Bazley's bounds for two particles on a sphere, with Rydberg-dressed repulsion

Two spin-½ fermions on the surface of a sphere in ℝ³ have H = −½(∇₁² + ∇₂²) + V, with V = 20/(1 + r⁶) along the chord r, for unit radius. E is the second level of symmetry ³Pᵉ, whose states are functions of r times x₁y₂ − x₂y₁.

Bounds are rounded outwards (lower ones down, upper ones up). Gaps come from the printed numbers.

Write the state as f(r) times the free state with orbital momenta 1 and 1. On f, H = 2 + K + V, and means ⟨…⟩ have the weight r³(4 − r²) on [0, 2]. Here Krᵏ = ¼k(k + 6) rᵏ − k(k + 2) rᵏ⁻², so Kr² = −8 + 4r². ⟨Krᵏ⟩ = 0 gives ⟨r²⟩ = 2, ⟨r⁴⟩ = 24/5, ⟨r⁶⟩ = 64/5, ⟨r⁸⟩ = 256/7 and ⟨r¹⁰⟩ = 768/7.

K has eigenfunctions f₀ = 1 and f₁ = 1 − (1/2)r², at 0 and 4, and ⟨f₁²⟩ = ⟨1 − r² + (1/4)r⁴⟩ = 1 − 2 + 6/5 = 1/5. If P projects on the first n, Schwarz's inequality gives Bazley's V ≥ P(PV⁻¹P)⁻¹P. K plus this smaller operator is an n × n matrix with all other levels untouched, so its levels are lower bounds. V⁻¹ = (1 + r⁶)/20 needs
⟨f₀|1 + r⁶|f₀⟩ = ⟨1 + r⁶⟩ = 1 + 64/5 = 69/5
⟨f₀|1 + r⁶|f₁⟩ = ⟨1 − (1/2)r² + r⁶ − (1/2)r⁸⟩ = 1 − 1 + 64/5 − 128/7 = −192/35
⟨f₁|1 + r⁶|f₁⟩ = ⟨1 − r² + (1/4)r⁴ + r⁶ − r⁸ + (1/4)r¹⁰⟩ = 27/7.
Normalized, V⁻¹ ≈ [[0.6900, −0.6133], [−0.6133, 0.9643]], which is inverted before rounding.
For n = 2, inverting and adding K gives [[3.334, 2.121], [2.121, 6.386]], with second eigenvalue 4.86 + √(1.526² + 2.121²) ≈ 7.473 < 10, so E − 2 ≥ 7.472.

Rayleigh–Ritz in the same functions gives upper bounds. Here are the bounds on E − 2, with gaps relative to V's shift of this level, about 5.01.
n | lower | upper | gap
2 | 7.472 | 13.486 | 120%
3 | 8.827 | 9.150 | 6.4%
4 | 8.880 | 9.041 | 3.2%
8 | 9.0083 | 9.0095 | 0.024%
16 | 9.009371414 | 9.009371490 | 1.5×10⁻⁶%
32 | 9.00937148874 | 9.00937148876 | 4.0×10⁻¹⁰%
Altogether 11.00937148874 ≤ E ≤ 11.00937148876.